Bose–Hubbard model on the simple cubic lattice at fixed chemical potential: moment bootstrap

Each site of the infinite simple cubic lattice holds any number of bosons, n = b†b. A site has 6 neighbours.
H = −Σ_⟨ij⟩ (b_i†b_j + h.c.) + 30 Σ n_i(n_i − 1) − 12 Σ n_i.
Bound e, the lowest energy per site over all particle numbers.

Bounds and proved ranges are rounded outwards (lower ends down, upper ends up). Gaps come from the rounded bounds.

For a first lower bound, dropping (b_i − b_j)†(b_i − b_j) ≥ 0 from every bond leaves 30n(n − 1) − 18n on each site. For n = 0, 1, 2, … this convex function starts 0, −18, 24, 126, so e ≥ −18.

Trial states give the upper bounds −12 from mean-field theory, which has n = 1; −12.066 from a product of clusters of 4 sites. A pair gas starts from n = 1 everywhere, with energy −12. Exciting a bond to the normalized first-order correction to its two sites costs Δ = 60, with matrix element τ = 2. Let ψ be the square root of a distribution that excites disjoint bonds with weight y² each, y = 0.033. As ψ ≥ 0 and no off-diagonal element of H is positive, other hops can be dropped, and a bond that is excited with probability w adds at most w(Δ − 2τ/y). The monomer–dimer recursion gives w ≥ 0.001076. With 3 bonds per site that adds at most −0.197, so e ≤ −12.197.

The bootstrap works with the moments of a large periodic lattice's ground state, which stays a ground state when averaged over the space group, complex conjugation and the global phase. Let 1 be a neighbour of site 0, and average over the choices. Then
e = −12⟨n⟩ + 30⟨b†²b²⟩ − 6⟨b₀†b₁⟩.
Minimizing this under constraints that the ground state obeys gives a lower bound. For any operators O, the matrix ⟨O†O′⟩ is positive (positivity), and ⟨[H, O]⟩ = 0 (stationarity). As no O can lower the energy, the matrix G(O, O′) = ½⟨O†[H, O′] + O′†[H, O]⟩ is positive too (stability). For example,
G(b, b) = 12⟨n⟩ − 60⟨b†²b²⟩ + 6⟨b₀†b₁⟩
G(b†, b†) = −12 + 108⟨n⟩ + 60⟨b†²b²⟩ − 6⟨b₀†b₁⟩
G(n, n) = 6⟨b₀†b₁⟩
G(b², b²) = −36⟨b†²b²⟩ − 120⟨b†³b³⟩ + 12⟨b₀†²b₀b₁⟩
G(b†b², b†b²) = −48⟨b†²b²⟩ − 168⟨b†³b³⟩ − 60⟨b†⁴b⁴⟩ + 12⟨b₀†²b₀b₁⟩ + 6⟨b₀†³b₀²b₁⟩
G(b†², b†²) = 72 + 864⟨n⟩ + 756⟨b†²b²⟩ + 120⟨b†³b³⟩ − 24⟨b₀†b₁⟩ − 12⟨b₀†²b₀b₁⟩
G(b, b†b²) = −48⟨b†²b²⟩ − 60⟨b†³b³⟩ + 6⟨b₀†²b₀b₁⟩

The first rung is positivity for the operators 1, b₀², b₀³, and b, b† and n on site 0 and its 6 neighbours. Later rungs add stationarity and stability, which grow with the moments in use, and these groups of operators with their adjoints (not counting any that the first rung has):
hops (12 operators): b_i†b_j, n_j on bonds at site 0
far (36 operators): b within two steps
cubics (62 operators): b_i, n_i b_i, n_i b_j, b_i†b_j² on the hops' bonds
pairs (25 operators): b_i², b_i b_j there
quartics (37 operators): b_i†²b_i², b_i†²b_i b_j, n_i n_j there
integers: ⟨O†(n₀ − m)(n₀ − m − 1)O′⟩ is positive, for m = 0…3 and O of degree 2 or less
Each dual certificate is checked in interval arithmetic. Its residual is controlled by a priori bounds ⟨b†ᵏbᵏ⟩ ≤ 1.3, 0.40, 0.082, 0.027, … for k = 1, 2, …, which follow from G(bᵏ, bᵏ) ≥ 0.

Each row keeps the earlier constraints. Where there was a choice, the first column shows the gap that each candidate would leave, and the best was taken. Gaps to −12.197 are relative to the size of the best trial state's retained hopping energy, which is 0.391.
gap if added | added | moments | largest matrix | e ≥ | gap | seconds (other candidates excluded)
– | first rung | 9 | 8 | −18.001 | 1484% | 0.03
– | stationarity and stability | 15 | 8 | −18.001 | 1484% | 0.03
hops 377%, far 1484%, cubics 39%, pairs 1482%, quartics 1478%, integers 1477%* | cubics | 57 | 38 | −12.348 | 39% | 0.1
hops 39%, far 23%, pairs 33%, quartics 39%, integers 26% | far | 89 | 56 | −12.285 | 23% | 0.2
hops 23%, pairs 12%, quartics 23%, integers 11% | integers | 125 | 56 | −12.241 | 11% | 0.5
hops 11%, pairs 11%, quartics 11% | pairs | 152 | 56 | −12.240 | 11% | 1
hops 11%*, quartics 11% | quartics | 177 | 56 | −12.240 | 11% | 0.8
– | hops | 495 | 57 | −12.239 | 11% | 3
The last rung has 46 stationarity equations. Its gap is 231% without stability, 32% without cubics, 24% without far and still 11% without any one of integers, quartics, hops, stationarity or pairs. An asterisk means that the solver stalled short of the optimum, and the entry is the best that was certified with those constraints or some of them.

Some optimal moments of the first and last rungs follow. They are uncertified, and quantities at an optimum use their unrounded values. Extremizing a moment on the last rung, with the energy held below the best trial state's, proves a range for it. A dash marks a first-rung moment that isn't in e.
moment | first rung | last rung | proved range
⟨n⟩ | 1.000 | 0.998 | 0.988 to 1.001
⟨b†²b²⟩ | 0.0000 | 0.0095 | 0.0060 to 0.0104
⟨b₀†b₁⟩ | 1.000 | 0.092 | 0.063 to 0.107
⟨n₀n₁⟩ | – | 0.994 | 0.974 to 1.001
⟨b†³b³⟩ | – | 0.00003 | −0.00001 to 0.00013
At the last optimum, G(b, b†b²)² ≤ G(b, b) G(b†b², b†b²) reads 0.189² ≤ 12.0 × 0.0785. The bounds leave open whether the density is exactly 1. Maximizing e under the same constraints, with no trial state, gives e ≤ −12.117. In all, −12.239 ≤ e ≤ −12.197. Fitted to the last rung's moments, the operator A ≈ b₀ + 63.1n₀b₀ − 2.42 Σ_j b_j + 0.28n₀ Σ_j b_j − 1.19 Σ_j n_j b_j has ⟨A†A⟩ = 0.026 before rounding, against 1.0 for its first term alone, so its square is a nearly tight constraint.

With stationarity, stability, cubics, far and integers added, at other chemical potentials:
coefficient of Σ n | e ≥ | trial state's e | ⟨n⟩
3 | −0.62 | −0.44 | 0.18 to 0.44
−27 | −27.232 | −27.197 | 0.9972 to 1.0022
−42 | −42.237 | −42.197 | 0.999 to 1.011